Boundary terms in a cluster bound for the t–J model on the triangular lattice at n = 3/4

Spin-½ electrons move on an infinite two-dimensional lattice, and the operators c are projected so that no site is doubly occupied. The bond vectors, in the lattice basis, are (1,0), (0,1), (1,1). Each site has six bonds.

  H = Σ_bonds [−t T_ij + J(S_i·S_j − (1/4) n_i n_j)],

with T_ij = Σ_σ (c†_iσ c_jσ + h.c.), n_i = n_i↑ + n_i↓ and S_i the spin at i. Here t = 1 and J = 1. There are n = 3/4 electrons per site, and e is the ground-state energy per site.

Take the cluster 00 01 02 10 11 12 21 22, with sites numbered 1 to 8 in that order. Sites are named by position, so 10 is the site at (1,0). Which equalities between the means of equivalent operators raise its lower bound on e most, starting from equal weights?

Bounds are rounded outwards (lower ones down, upper ones up). Gaps and percentages come from the printed numbers.

Averaging a ground state over the lattice's symmetries keeps its energy and gives equivalent terms equal means. So if a cluster operator h has the same total coefficient, for each type of term, as one cell of H − μ Σ n_i, then e − 0.75μ = ⟨h⟩, which is at least the lowest level λ of h over all sectors of particle number and Sᶻ. Each bound has its own best μ, and a cluster's means refer to a mixture of the lowest states of h with the right density. The cluster has the bonds 12 14 15 23 25 26 36 45 47 56 57 58 68 78. Equal weights give
  h = −(3/14)(T_12 + T_14 + T_15 + T_23 + T_25 + T_26 + T_36 + T_45 + T_47 + T_56 + T_57 + T_58 + T_68 + T_78) + (3/14)(S_1·S_2 + S_1·S_4 + S_1·S_5 + S_2·S_3 + S_2·S_5 + S_2·S_6 + S_3·S_6 + S_4·S_5 + S_4·S_7 + S_5·S_6 + S_5·S_7 + S_5·S_8 + S_6·S_8 + S_7·S_8) − (3/56)(n_1 n_2 + n_1 n_4 + n_1 n_5 + n_2 n_3 + n_2 n_5 + n_2 n_6 + n_3 n_6 + n_4 n_5 + n_4 n_7 + n_5 n_6 + n_5 n_7 + n_5 n_8 + n_6 n_8 + n_7 n_8) − μ[0.125(n_1 + n_2 + n_3 + n_4 + n_5 + n_6 + n_7 + n_8)],
and e ≥ −1.9866 at μ ≈ 1.25. The largest sector has 560 states. Some of the means that should agree are (uncertified)
  T_12 0.255, T_14 0.298, T_15 0.417, T_23 0.523, T_25 0.277, T_26 0.467, T_45 0.467, T_47 0.205;
  S_1·S_2 −0.166, S_1·S_4 −0.378, S_1·S_5 −0.066, S_2·S_3 −0.242, S_2·S_5 −0.049, S_2·S_6 −0.149, S_4·S_5 −0.143, S_4·S_7 −0.122;
  n_1 n_2 0.575, n_1 n_4 0.633, n_1 n_5 0.475, n_2 n_3 0.439, n_2 n_5 0.434, n_2 n_6 0.450, n_4 n_5 0.451, n_4 n_7 0.605;
  n_1 0.818, n_2 0.714, n_3 0.709, n_4 0.797, n_5 0.632.

Upper bounds come from trial states. Uncorrelated sites, filled at random, have energy −27/64. A Fermi sea with one fixed spin direction on each site in a tripled cell (a net spin of 0.04 per site, densities that differ by up to 0.38 on equivalent sites) gives e ≤ −1.0900. Separate strips holding 5/6 of the bonds, in matrix-product states of bond dimension 120, give e ≤ −1.4522. A gap is the distance from a lower bound to −1.4522, relative to the energy −27/64 + 1.4522 ≈ 1.0303 gained over the uncorrelated sites.

If operators F and G are equivalent in the lattice, a multiple of F − G may be added to h, and the best one forces ⟨F⟩ = ⟨G⟩. Below, operators are averaged over the permutations generated by (1 8)(2 6)(4 7). For the five types of operator whose means disagree most, among simple ones on up to three orbitals, imposing just the most violated relation gives
  S_2·S_5 − S_1·S_4, with mean 0.329: e ≥ −1.9082;
  n_2 T_36 − n_5 T_12, with mean 0.328: e ≥ −1.9550;
  n_2 T_67 − n_1 T_48, with mean 0.320: e ≥ −1.9342;
  T_23 − T_47, with mean 0.318: e ≥ −1.9739;
  T_24 − T_17, with mean 0.315: e ≥ −1.9391.
Each step below makes such trials and keeps the best, reoptimizing all coefficients. An arrow is a translation, and ~ another symmetry.
step | F | G | their sites | ⟨F⟩, ⟨G⟩ before | both after | lower bound | its rise as a share of the starting gap
1 | S_2·S_5 | S_1·S_4 | 01 11 → 00 10 | −0.049, −0.378 | −0.123 | −1.9082 | 15%
2 | T_24 | T_16 | 01 10 ~ 00 12 | 0.112, −0.252 | −0.063 | −1.8839 | 4.5%
3 | S_1·S_4 | S_4·S_7 | 00 10 ~ 10 21 | −0.080, −0.265 | −0.122 | −1.8737 | 1.9%
4 | T_47 | T_25 | 10 21 ~ 01 11 | 0.469, 0.258 | 0.313 | −1.8633 | 1.9%
5 | S_1·S_5 | S_2·S_3 | 00 11 ~ 01 02 | −0.079, −0.223 | −0.149 | −1.8508 | 2.3%
6 | n_3 T_26 | n_2 T_15 | 02 01 12 → 01 00 11 | 0.412, 0.230 | 0.277 | −1.8452 | 1.0%
7 | T_23 | T_45 | 01 02 → 10 11 | 0.398, 0.310 | 0.337 | −1.8419 | 0.6%
8 | n_2 T_38 | n_1 T_27 | 01 02 22 → 00 01 21 | −0.046, −0.158 | −0.120 | −1.8370 | 0.9%
9 | S_4·S_5 | S_1·S_2 | 10 11 → 00 01 | −0.103, −0.182 | −0.121 | −1.8291 | 1.5%
10 | n_2 n_3 n_6 | n_1 n_4 n_5 | 01 02 12 ~ 00 10 11 | 0.400, 0.315 | 0.343 | −1.8229 | 1.2%
11 | n_2 T_35 | n_4 T_17 | 01 02 11 ~ 10 00 21 | −0.063, −0.164 | −0.128 | −1.8188 | 0.8%
12 | n_4 S_7·S_8 | n_1 S_2·S_6 | 10 21 22 ~ 00 01 12 | −0.086, −0.179 | −0.111 | −1.8127 | 1.1%

At step 5 the largest mismatch, 0.307 between T_13 and T_18, would have gained 0.0043, against 0.0125 for the one kept. Steps 2, 6, 8, 10, 11 and 12 bring in operators that h did not contain. Rounded to three decimals, the final certificate, at μ = 0.922, adds to h
  0.549(S_2·S_5 − S_1·S_4) − 0.042(T_24 − T_16) + 0.149(S_1·S_4 − S_4·S_7) + 0.065(T_47 − T_25) + 0.371(S_1·S_5 − S_2·S_3) + 0.141(n_3 T_26 − n_2 T_15) + 0.285(T_23 − T_45) + 0.084(n_2 T_38 − n_1 T_27) + 0.213(S_4·S_5 − S_1·S_2) + 0.149(n_2 n_3 n_6 − n_1 n_4 n_5) + 0.11(n_2 T_35 − n_4 T_17) + 0.125(n_4 S_7·S_8 − n_1 S_2·S_6).
With 0, 1, 2, … electrons the lowest levels are about 0.00, −1.03, −1.87, −2.17, −2.42, −2.504, −2.504, −2.504, −2.37. The proved minimum gives e ≥ −2.5045 + 0.922 × 0.75 = −1.8130. A separate certificate, not shown, has less rounded coefficients, and its own minimum over all particle numbers gives −1.8127.

Optimizing the weights of H's terms imposes 25 relations and gives −1.8027. Whole families add to that:
family | more relations | lower bound | share of that gap closed
+ T_ij | 5 | −1.7956 | 2.0%
+ S_i·S_j | 5 | −1.7999 | 0.8%
+ n_k n_i n_j | 21 | −1.8006 | 0.6%
+ n_i n_j | 5 | −1.8020 | 0.2%
+ the families on up to two orbitals together | 15 | −1.7934 | 2.7%
The single families' largest mismatches at the optimized weights are T_35 −0.014 against T_17 −0.132; S_1·S_7 0.085 against S_3·S_5 0.047; n_1 n_3 n_5 0.379 against n_1 n_2 n_7 0.366; n_3 n_5 0.558 against n_1 n_7 0.546.
The last row took 2 s from a warm start, and the twelve chosen relations reach 90% of its gain over their starting point.

The gap 0.3412 of the best bound splits among the terms of H by the difference of their uncertified means:
term | coefficient per site | mean in the bound | in the best trial state | part of the gap
T_ij | −3 | 0.33392 | 0.24541 | 0.2655
S_i·S_j | 3 | −0.13003 | −0.10246 | 0.0827
n_i n_j | −0.75 | 0.53534 | 0.54488 | −0.0072
These approximate parts add up to 0.3410.

Result: −1.7934 ≤ e ≤ −1.4522, a gap of 33%. The lower bound comes from adding the families on up to two orbitals together, by a separate certificate that is not shown. The best mean-field energy found, −1.0900, is too high by 0.3622 to 0.7034.